Lowest level of an undecomino with free and hard walls

· A B ·
C D E ·
F G H I
J K · ·

In the union of these 11 unit squares, a particle has the energy ∫|∇ψ|² + ∮αψ², so that ∂ψ/∂n + αψ = 0 on the boundary. Here α = ∞ (hard, ψ = 0) along the left of A and the top of AB; and α = 0 (free, or Neumann) on every other wall. Bound the lowest eigenvalue λ, in the continuum. How does λ respond to a change of one wall?

Bounds are rounded outwards (lower ones down, upper ones up). Gaps come from the printed bounds.

Along a straight run of squares, the energy per unit probability is at least the lowest level of an interval with the same length and end coefficients.

direction | runs | length | α at the ends | level ≥
along x | AB | 2 | 0, ∞ | 0.616
along x | CDE | 3 | 0, 0 | 0
along x | FGHI | 4 | 0, 0 | 0
along x | JK | 2 | 0, 0 | 0
along y | ADGK | 4 | 0, ∞ | 0.154
along y | BEH | 3 | 0, ∞ | 0.274
along y | CFJ | 3 | 0, 0 | 0
along y | I | 1 | 0, 0 | 0

No square's two runs are cheaper than C's, so slicing gives only λ ≥ 0.

From above, try a piecewise bilinear ψ with these corner values:

 ·  0  0  0  ·
 9  0  6  7  ·
11 12 12 14 17
16 16 16 16 16
18 18 18  ·  ·

Summed over A to K, ∫|∇ψ|² = (144 + 256 + 490 + 576 + 268 + 124 + 96 + 64 + 24 + 24 + 24)/6 = 1045/3 and ∫ψ² = (144 + 508 + 2524 + 2304 + 3556 + 6868 + 7104 + 7600 + 8940 + 10416 + 10416)/36 = 15095/9. So λ ≤ 627/3019 ≤ 0.2077.

Hersch's method gives each shared edge its own number p, and adds p∫ψ² over that edge to the energy on one side and −p∫ψ² on the other, which changes nothing in total. Each square then separates into intervals with these Robin coefficients at their ends (α at walls), and λ is at least the lowest square's level. The table gives each interval's two coefficients and its ground state, with rounded constants and coordinates measured within the square, and adds up the exact levels, each rounded down.

square | x ends: ground state | y ends: ground state | level ≥
A | (∞, 0.1): sin(1.63x) | (−1.73, ∞): sinh(1.59(1−y)) | 2.663 − 2.537 = 0.126
B | (−0.1, 0): cosh(0.322(1−x)) | (−0.92, ∞): sin(0.486(1−y)) | −0.104 + 0.236 = 0.132
C | (0, 0.41): cos(0.600x) | (−0.21, 0): cosh(0.475(1−y)) | 0.359 − 0.226 = 0.133
D | (−0.41, −0.03): cosh(0.706(1−x) − 0.043) | (−0.29, 1.73): sin(0.791(1−y) + 0.43) | −0.499 + 0.625 = 0.126
E | (0.03, 0): cos(0.172(1−x)) | (−0.42, 0.92): sin(0.312(1−y) + 0.33) | 0.029 + 0.097 = 0.126
F | (0, 0.05): cos(0.222x) | (−0.11, 0.21): cos(0.273y + 0.38) | 0.049 + 0.074 = 0.123
G | (−0.05, 0.1): cos(0.210x + 0.23) | (−0.16, 0.29): cos(0.283y + 0.51) | 0.044 + 0.080 = 0.124
H | (−0.1, −0.13): cosh(0.484x − 0.21) | (0, 0.42): cos(0.606y) | −0.235 + 0.367 = 0.132
I | (0.13, 0): cos(0.353(1−x)) | (0, 0): 1 | 0.124
J | (0, 0.02): cos(0.141x) | (0, 0.11): cos(0.326y) | 0.019 + 0.106 = 0.125
K | (−0.02, 0): cosh(0.142(1−x)) | (0, 0.16): cos(0.390y) | −0.021 + 0.151 = 0.130

Hence λ ≥ 0.123, set by F. Subdividing tightens this. Each row below uses the optimal p on its grid for the lower bound, and Rayleigh–Ritz with piecewise biquadratic functions for the upper one. Graded parts grow as 1:3:5:… from both ends.

parts per side | numbers p | functions | lower | upper | gap/upper | time
1 | 14 | 54 | 0.127 | 0.179 | 29% | 7 ms
2 equal | 72 | 196 | 0.137 | 0.172 | 20% | 20 ms
4 graded | 320 | 744 | 0.149 | 0.165 | 9.7% | 30 ms
8 graded | 1344 | 2896 | 0.1551 | 0.1619 | 4.2% | 0.1 s
16 graded | 5504 | 11424 | 0.1579 | 0.1608 | 1.8% | 0.5 s

With a single wall changed, the same two methods give these enclosures of λ, for seven of the ten walls.

wall | α | lower | upper
top of AB | ∞ → 0 | 0.1199 | 0.1244
left of A | ∞ → 0 | 0.1140 | 0.1142
right of I | 0 → ∞ | 0.2264 | 0.2315
right of K | 0 → ∞ | 0.386 | 0.401
right of BE | 0 → ∞ | 0.2507 | 0.2584
bottom of HI | 0 → ∞ | 0.371 | 0.389
top of I | 0 → ∞ | 0.2500 | 0.2572